3 spin-polarized fermions with Coulomb and harmonic forces in 2D

In the 2D continuum (ħ = 1), 3 spin-polarized fermions have H = Σ pᵢ²/2 + Σ (−1/rᵢⱼ + 2rᵢⱼ²), with 3 pairs. Bound the lowest energy E at zero total momentum.

Final and intermediate bounds are rounded outwards (lower ones down, upper ones up), with their coefficients rounded in the safe direction. Gaps come from the printed numbers.

1. Hall and Post's identity. At zero total momentum Σ pᵢ² = Σ (pᵢ − pⱼ)²/3, so H is 2/3 of a sum over pairs of h = −∇² − 3/(2r) + 3r². All 3 pairs are odd in r.

2. A Coulomb envelope. Positive powers of r are convex in 1/r, so they lie above their tangents, and −∇² − g/r ≥ −g²/(2ℓ + 1)² at angular momentum ℓ.
Touching at r = 0.86, h ≥ −∇² + 6.6564 − 5.316336/r ≥ 6.6564 − 5.316336²/9 ≥ 3.516 for odd pairs.
So E ≥ 2·3.516 ≥ 7.03.

3. Local energies. If φu > 0 and Q = r(h − ε)(φu)/φ ≥ 0, then h ≥ ε at that angular momentum, by Barta's inequality. The polynomial u is the series solution of Q = 0, cut off and rounded down.
Odd pairs are lowest at ℓ = 1.
ε = 4.93, φ = r·exp(−0.79r − 0.69r²): Q = −ru″ − (3 − 1.58r − 2.76r²)u′ + (0.87 − 0.0341r − 2.1804r² + 1.0956r³)u.
Then u = 1 + 0.29r gives Q ≥ 0.676r − 1.39r² + 0.463r³ + 0.317r⁴ ≥ r(r − 0.82)²(0.982 + 0.317r), term by term.
ε = 5.04, φ = r·exp(−1.3r − 0.69r²): Q = −ru″ − (3 − 2.6r − 2.76r²)u′ + (2.4 − 1.21r − 3.588r² + 1.0956r³)u.
Then u = 1 + 0.8r + 0.348r² gives Q ≥ 0.006r + 0.2968r² − 0.2750r³ − 0.3722r⁴ + 0.3812r⁵ ≥ r²(r − 0.92)²(0.329 + 0.3812r), term by term.
ε = 5.077, φ = r·exp(−1.6r − 0.69r²): Q = −ru″ − (3 − 3.2r − 2.76r²)u′ + (3.3 − 2.117r − 4.416r² + 1.0956r³)u.
Then u = 1 + 1.1r + 0.6291r² + 0.1595r³ gives Q ≥ 0.0002r + 0.00107r² + 0.43637r³ − 0.58995r⁴ − 0.015111r⁵ + 0.17474r⁶ ≥ r³(r − 1.091)²(0.36617 + 0.17474r), term by term.
The first polynomial gives E ≥ 2·4.93 = 9.86, and the last E ≥ 2·5.077 ≥ 10.15.

4. A trial state. Fill the unit oscillator's orbitals, labelled by right and left circular quanta: (0,0) (1,0) (0,1) for all spins parallel. The pair distribution follows from the form factors ⟨a|e^(ik·r)|b⟩, quoted without e^(−x/2), where x = k²/2. Each mode contributes the Laguerre polynomial Lₙ(y) on the diagonal, and the squared modulus (m!/n!)y^(n−m)[Lₘ^(n−m)(y)]² between m < n quanta, with y = x/2. The squared form factors between different orbitals are x/2 for (0,0)(1,0), (0,0)(0,1); x²/4 for (1,0)(0,1).
The diagonal form factors sum to 3 − x, whose square is 9 − 6x + x².
Exchange removes the sum of all squared moduli, 3 + x².
Halving the rest, Σ⟨e^(ik·rᵢⱼ)⟩ = (3 − 3x)e^(−x). By Fourier transformation, xʲe^(−x) adds to ⟨rˢ⟩ the Gaussian's value times (−s/2)(1 − s/2)…(j − 1 − s/2).
In Σ⟨1/rᵢⱼ⟩ the powers of x count as 1, 1/2 times √(π/2), which gives (3 − 3/2)·√(π/2) ≥ 1.8799.
In Σ⟨rᵢⱼ²⟩ the powers of x count as 1, −1 times 2, which gives (3 + 3)·2 = 12.
No particle can lose a quantum, so the centre of mass is in its ground state, and the relative motion has the oscillator energy 2 + 2 = 4, half of it kinetic.

5. The upper bound. Stretching that state by t gives ⟨H⟩ ≤ 2/t² − 1.8799/t + 24t². At t = 0.5, E ≤ 10.25.

Result: 10.15 ≤ E ≤ 10.25. Relative to the trial state's kinetic energy, 2/0.5² = 8.00, the gaps are 40.25% (Coulomb envelope), 4.9% (first polynomial) and 1.25% (last polynomial). The pair's numerical solution, which guided each ε, would give 10.20 (uncertified).

Second case. 3 spin-polarized fermions have H = Σ pᵢ²/2 + Σ (−1/rᵢⱼ + 8rᵢⱼ²), with 3 pairs.

1. Hall and Post's identity. At zero total momentum Σ pᵢ² = Σ (pᵢ − pⱼ)²/3, so H is 2/3 of a sum over pairs of h = −∇² − 3/(2r) + 12r². All 3 pairs are odd in r.

2. A Coulomb envelope.
Touching at r = 0.62, h ≥ −∇² + 13.8384 − 7.219872/r ≥ 13.8384 − 7.219872²/9 ≥ 8.046 for odd pairs.
So E ≥ 2·8.046 ≥ 16.09.

3. Local energies.
Odd pairs are lowest at ℓ = 1.
ε = 10.9, φ = r·exp(−1.3r − 1.3r²): Q = −ru″ − (3 − 2.6r − 5.2r²)u′ + (2.4 − 2.19r − 6.76r² + 5.24r³)u.
Then u = 1 + 0.8r gives Q ≥ 1.81r − 4.36r² − 0.168r³ + 4.19r⁴ ≥ r(r − 0.603)²(4.885 + 4.19r), term by term.
ε = 11.15, φ = r·exp(−2r − 1.3r²): Q = −ru″ − (3 − 4r − 5.2r²)u′ + (4.5 − 4.75r − 10.4r² + 5.24r³)u.
Then u = 1 + 1.5r + r² gives Q ≥ 2.77r² − 4.71r³ − 2.54r⁴ + 5.24r⁵ ≥ r²(r − 0.733)²(5.141 + 5.24r), term by term.
ε = 11.23, φ = r·exp(−2.5r − 1.3r²): Q = −ru″ − (3 − 5r − 5.2r²)u′ + (6 − 7.08r − 13r² + 5.24r³)u.
Then u = 1 + 2r + 1.865r² + 0.872r³ gives Q ≥ 3.7438r³ − 6.3356r⁴ − 1.5634r⁵ + 4.5692r⁶ ≥ r³(r − 0.804)²(5.783 + 4.5692r), term by term.
ε = 11.26, φ = r·exp(−3r − 1.3r²): Q = −ru″ − (3 − 6r − 5.2r²)u′ + (7.5 − 9.86r − 15.6r² + 5.24r³)u.
Then u = 1 + 2.5r + 2.986r² + 2.065r³ + 0.8545r⁴ gives Q ≥ 0.002r + 0.002r² + 0.00194r³ + 5.2882r⁴ − 7.2192r⁵ − 2.5096r⁶ + 4.4775r⁷ ≥ r⁴(r − 0.9434)²(5.9385 + 4.4775r), term by term.
The first polynomial gives E ≥ 2·10.9 = 21.8, and the last E ≥ 2·11.26 = 22.52.

4. A trial state. As in the last case.

5. The upper bound. Stretching that state by t gives ⟨H⟩ ≤ 2/t² − 1.8799/t + 96t². At t = 0.36, E ≤ 22.66.

Result: 22.52 ≤ E ≤ 22.66. Relative to the trial state's kinetic energy, 2/0.36² ≈ 15.4, the gaps are 42.7% (Coulomb envelope), 5.6% (first polynomial) and 0.91% (last polynomial). The pair's numerical solution would give 22.61 (uncertified).